Kerr modes with hopping on an open chain of four sites

The a are boson annihilation operators, with no limit on the numbers n = a†a. Enclose the lowest eigenvalue E₀ of
  (a) H = −4a₁†a₁ + 6a₂†a₂ + 6a₃†a₃ − 4a₄†a₄ + 3a₁†²a₁² + a₂†²a₂² + a₃†²a₃² + 3a₄†²a₄² − (2a₂†a₁ + 12a₁² + 2a₃†a₂ + 12a₂² + 2a₄†a₃ + 12a₃² + 12a₄² + h.c.)
  (b) H = 4a₁†a₁ − 4a₂†a₂ − 4a₃†a₃ + 4a₄†a₄ + a₁†²a₁² + 2a₂†²a₂² + 2a₃†²a₃² + a₄†²a₄² − (2a₂†a₁ + 6a₁² + 2a₃†a₂ + 3a₂² + 2a₄†a₃ + 3a₃² + 6a₄² + h.c.)
  (c) H = 6a₂†a₂ + 6a₃†a₃ + a₁†²a₁² + a₂†²a₂² + a₃†²a₃² + a₄†²a₄² − (6a₂†a₁ + 8a₁² + 6a₃†a₂ + 8a₂² + 6a₄†a₃ + 8a₃² + 8a₄² + h.c.)
  (d) H = 6a₁†a₁ + 6a₂†a₂ + 6a₃†a₃ + 6a₄†a₄ + a₁†²a₁² + a₂†²a₂² + a₃†²a₃² + a₄†²a₄² − (4a₂†a₁ + 12a₁² + 4a₃†a₂ + 2a₂² + 4a₄†a₃ + 2a₃² + 12a₄² + h.c.)

Bounds are rounded outwards (lower ones down, upper ones up). Percentages come from the rounded numbers as printed.

(a) With |A|² = A†A, put each term that changes the n's into a square:
  |a₁ − 2a₂|² = a₁†a₁ + 4a₂†a₂ − (2a₂†a₁ + h.c.)
  2|a₂ − a₃|² = 2a₂†a₂ + 2a₃†a₃ − (2a₃†a₂ + h.c.)
  |2a₃ − a₄|² = 4a₃†a₃ + a₄†a₄ − (2a₄†a₃ + h.c.)
  (12/5)|−5 + a₁²|² = 60 + (12/5)a₁†²a₁² − (12a₁² + h.c.)
  |−12 + a₂²|² = 144 + a₂†²a₂² − (12a₂² + h.c.)
  |−12 + a₃²|² = 144 + a₃†²a₃² − (12a₃² + h.c.)
  (12/5)|−5 + a₄²|² = 60 + (12/5)a₄†²a₄² − (12a₄² + h.c.)
Since a†²a² = n(n − 1), what is left is −408 and a function of each whole number n:
  (3/5)n₁(n₁ − 1) − 5n₁ ≥ −13, at n₁ = 5
  nothing on site 2
  nothing on site 3
  (3/5)n₄(n₄ − 1) − 5n₄ ≥ −13, at n₄ = 5
The squares are nonnegative, so adding all this gives E₀ ≥ −434.

For an upper bound, take coherent states with α = (2.2, 3.2, 3.2, 2.2), which replace each a and a† by its α. Then ⟨H⟩ = −4·4.84 + 6·10.24 + 6·10.24 − 4·4.84 + 3·23.4256 + 104.8576 + 104.8576 + 3·23.4256 − 4·7.04 − 24·4.84 − 4·10.24 − 24·10.24 − 4·7.04 − 24·10.24 − 24·4.84 = −386.6912.

Hence −434 ≤ E₀ ≤ −386.6912, a gap of 12% of the trial energy's depth below the vacuum (at 0).

(b) Take
  |2a₁ − a₂|² = 4a₁†a₁ + a₂†a₂ − (2a₂†a₁ + h.c.)
  2|a₂ − a₃|² = 2a₂†a₂ + 2a₃†a₃ − (2a₃†a₂ + h.c.)
  |a₃ − 2a₄|² = a₃†a₃ + 4a₄†a₄ − (2a₄†a₃ + h.c.)
  |−6 + a₁²|² = 36 + a₁†²a₁² − (6a₁² + h.c.)
  |−3 + a₂²|² = 9 + a₂†²a₂² − (3a₂² + h.c.)
  |−3 + a₃²|² = 9 + a₃†²a₃² − (3a₃² + h.c.)
  |−6 + a₄²|² = 36 + a₄†²a₄² − (6a₄² + h.c.)
What is left is −90 and
  nothing on site 1
  n₂(n₂ − 1) − 7n₂ ≥ −16, at n₂ = 4
  n₃(n₃ − 1) − 7n₃ ≥ −16, at n₃ = 4
  nothing on site 4
So E₀ ≥ −122.

For an upper bound, take coherent states with α = (2.2, 1.8, 1.8, 2.2). Then ⟨H⟩ = 4·4.84 − 4·3.24 − 4·3.24 + 4·4.84 + 23.4256 + 2·10.4976 + 2·10.4976 + 23.4256 − 4·3.96 − 12·4.84 − 4·3.24 − 6·3.24 − 4·3.96 − 6·3.24 − 12·4.84 = −98.0384.

Hence −122 ≤ E₀ ≤ −98.0384, a gap of 24% of the trial energy's depth below the vacuum (at 0).

(c) Take
  6|a₁ − a₂|² = 6a₁†a₁ + 6a₂†a₂ − (6a₂†a₁ + h.c.)
  6|a₂ − a₃|² = 6a₂†a₂ + 6a₃†a₃ − (6a₃†a₂ + h.c.)
  6|a₃ − a₄|² = 6a₃†a₃ + 6a₄†a₄ − (6a₄†a₃ + h.c.)
  (8/11)|−11 + a₁²|² = 88 + (8/11)a₁†²a₁² − (8a₁² + h.c.)
  (8/11)|−11 + a₂²|² = 88 + (8/11)a₂†²a₂² − (8a₂² + h.c.)
  (8/11)|−11 + a₃²|² = 88 + (8/11)a₃†²a₃² − (8a₃² + h.c.)
  (8/11)|−11 + a₄²|² = 88 + (8/11)a₄†²a₄² − (8a₄² + h.c.)
What is left is −352 and
  (3/11)n₁(n₁ − 1) − 6n₁ ≥ −36, at n₁ = 11
  (3/11)n₂(n₂ − 1) − 6n₂ ≥ −36, at n₂ = 11
  (3/11)n₃(n₃ − 1) − 6n₃ ≥ −36, at n₃ = 11
  (3/11)n₄(n₄ − 1) − 6n₄ ≥ −36, at n₄ = 11
So E₀ ≥ −496.

For an upper bound, take coherent states with α = (3.5, 3.5, 3.5, 3.5). Then ⟨H⟩ = 6·12.25 + 6·12.25 + 150.0625 + 150.0625 + 150.0625 + 150.0625 − 12·12.25 − 16·12.25 − 12·12.25 − 16·12.25 − 12·12.25 − 16·12.25 − 16·12.25 = −477.75.

Hence −496 ≤ E₀ ≤ −477.75, a gap of 3.8% of the trial energy's depth below the vacuum (at 0).

(d) Take
  (2/3)|3a₁ − 2a₂|² = 6a₁†a₁ + (8/3)a₂†a₂ − (4a₂†a₁ + h.c.)
  (2/3)|3a₂ − 2a₃|² = 6a₂†a₂ + (8/3)a₃†a₃ − (4a₃†a₂ + h.c.)
  (2/3)|2a₃ − 3a₄|² = (8/3)a₃†a₃ + 6a₄†a₄ − (4a₄†a₃ + h.c.)
  |−12 + a₁²|² = 144 + a₁†²a₁² − (12a₁² + h.c.)
  (2/3)|−3 + a₂²|² = 6 + (2/3)a₂†²a₂² − (2a₂² + h.c.)
  |−2 + a₃²|² = 4 + a₃†²a₃² − (2a₃² + h.c.)
  |−12 + a₄²|² = 144 + a₄†²a₄² − (12a₄² + h.c.)
What is left is −298 and
  nothing on site 1
  (1/3)n₂(n₂ − 1) − (8/3)n₂ ≥ −20/3, at n₂ = 4
  (2/3)n₃ ≥ 0, at n₃ = 0
  nothing on site 4
So E₀ ≥ −914/3 ≥ −304.6667.

For an upper bound, take coherent states with α = (3, 2, 2, 3). Then ⟨H⟩ = 6·9 + 6·4 + 6·4 + 6·9 + 81 + 16 + 16 + 81 − 8·6 − 24·9 − 8·4 − 4·4 − 8·6 − 4·4 − 24·9 = −242.

Hence −304.6667 ≤ E₀ ≤ −242, a gap of 26% of the trial energy's depth below the vacuum (at 0).